Concavity between exact solutions for a sextic potential in three dimensions

(a) A particle in three dimensions has H = −∇² + V with V = 4r⁶ + 2r⁴ − 79r²/4 (ħ²/2m = 1). E₀ is its lowest energy with angular momentum ℓ = 1. Enclose E₀ using nearby potentials whose lowest states are known in closed form.
(b) As in (a), with V = 4r⁶ + 8r⁴ − 16r².

Bounds, including those on roots, are rounded outwards (lower ones down, upper ones up). Gaps and percentages come from the rounded numbers as printed.

(a) Writing ψ = rYf(r), with Y a spherical harmonic, makes f a radial function in 5 dimensions, with ∇²f = f″ + 4f′/r and weight r⁴.

Let λ be the coefficient of r² in V, here −79/4. The lowest level E(λ) is a minimum of linear functions, so it is concave. With φ = e^(−r⁴/2 − r²/4),
  Hφ = [(λ + 55/4)r² + 5/2]φ
  H(r²φ) = [(λ + 87/4)r⁴ + 9r²/2 − 10]φ
  H(r⁴φ) = [(λ + 119/4)r⁶ + 13r⁴/2 − 28r²]φ
At λ = −8N − 55/4, H keeps polynomials of degree N in r², times φ. The N + 1 eigenfunctions so found have at most N nodes, so they are the lowest.

N = 0, λ = −55/4: E = 5/2.

N = 1, λ = −87/4: the matrix [[5/2, −10], [−8, 9/2]] has the characteristic polynomial (2E − 25)(2E + 11)/4, with lowest root −11/2.

N = 2, λ = −119/4: the matrix [[5/2, −10, 0], [−16, 9/2, −28], [0, −8, 13/2]] has the characteristic polynomial E³ − 27E²/2 − 1309E/4 + 12215/8, with lowest root between −15.0307 and −15.0306.

The chord from N = 0 to 1 lies under the curve, so E₀ ≥ (1/4)(2.5) + (3/4)(−5.5) ≥ −3.5. The chord from N = 2 to 1, continued, lies over it: E₀ ≤ (5/4)(−5.5) − (1/4)(−15.0307) ≤ −3.1173.

A rough trial state does no better. Take f = φ = r³ e^(−5r²/2), so that f′/φ = 3/r − 5r. Averaging over the normalized φ², ⟨rⁿ⁺²⟩/⟨rⁿ⟩ = (n + 11)/10, so ⟨1/r²⟩ = 10/9, ⟨r²⟩ = 11/10, ⟨r⁴⟩ = 143/100 and ⟨r⁶⟩ = 429/200. Then
  kinetic = ⟨25r² − 30 + 9/r²⟩ = 55/2 − 30 + 10 = 15/2
  potential = ⟨4r⁶ + 2r⁴ − 79r²/4⟩ = 429/50 + 143/50 − 869/40 = −2057/200
and E₀ ≤ 15/2 − 2057/200 = −557/200 = −2.785.

So −3.5000 ≤ E₀ ≤ −3.1173, a gap of 3.6% of the height above the bottom of the well (10.6). Numerically (uncertified) E₀ ≈ −3.36071. On the same scale the lower bound misses it by 1.3%, and the upper bounds −3.1173 and −2.7850 by 2.3% and 5.4%.

(b) Let λ be the coefficient of r² in V, here −16. With φ = e^(−r⁴/2 − r²),
  Hφ = [(λ + 10)r² + 10]φ
  H(r²φ) = [(λ + 18)r⁴ + 18r² − 10]φ
  H(r⁴φ) = [(λ + 26)r⁶ + 26r⁴ − 28r²]φ
At λ = −8N − 10, H keeps polynomials of degree N in r², times φ.

N = 0, λ = −10: E = 10.

N = 1, λ = −18: the matrix [[10, −10], [−8, 18]] has the characteristic polynomial E² − 28E + 100, with lowest root 14 − 4√6, between 4.202 and 4.2021.

N = 2, λ = −26: the matrix [[10, −10, 0], [−16, 18, −28], [0, −8, 26]] has the characteristic polynomial E³ − 54E² + 524E + 1720, with lowest root between −2.5697 and −2.5696.

The chord from N = 0 to 1 lies under the curve, so E₀ ≥ (1/4)(10) + (3/4)(4.202) ≥ 5.6515. The chord from N = 2 to 1, continued, lies over it: E₀ ≤ (5/4)(4.2021) − (1/4)(−2.5697) ≤ 5.8951.

A rough trial state does no better. Take f = (1 + 3r²)φ with φ = e^(−5r²/2), so that f′/φ = r − 15r³. Averaging over the normalized φ², ⟨rⁿ⁺²⟩/⟨rⁿ⟩ = (n + 5)/10, so ⟨r²⟩ = 1/2, ⟨r⁴⟩ = 7/20, ⟨r⁶⟩ = 63/200, ⟨r⁸⟩ = 693/2000 and ⟨r¹⁰⟩ = 9009/20000. Then
  norm = ⟨9r⁴ + 6r² + 1⟩ = 63/20 + 3 + 1 = 143/20
  kinetic = ⟨225r⁶ − 30r⁴ + r²⟩ = 567/8 − 21/2 + 1/2 = 487/8
  potential = ⟨36r¹⁰ + 96r⁸ − 92r⁶ − 88r⁴ − 16r²⟩ = 81081/5000 + 4158/125 − 1449/50 − 154/5 − 8 = −91499/5000
and E₀ ≤ (487/8 − 91499/5000)/(143/20) < 5.9546.

So 5.6515 ≤ E₀ ≤ 5.8951, a gap of 2.1% of the height above the bottom of the well (11.7). Numerically (uncertified) E₀ ≈ 5.73589. On the same scale the lower bound misses it by 0.72%, and the upper bounds 5.8951 and 5.9546 by 1.4% and 1.9%.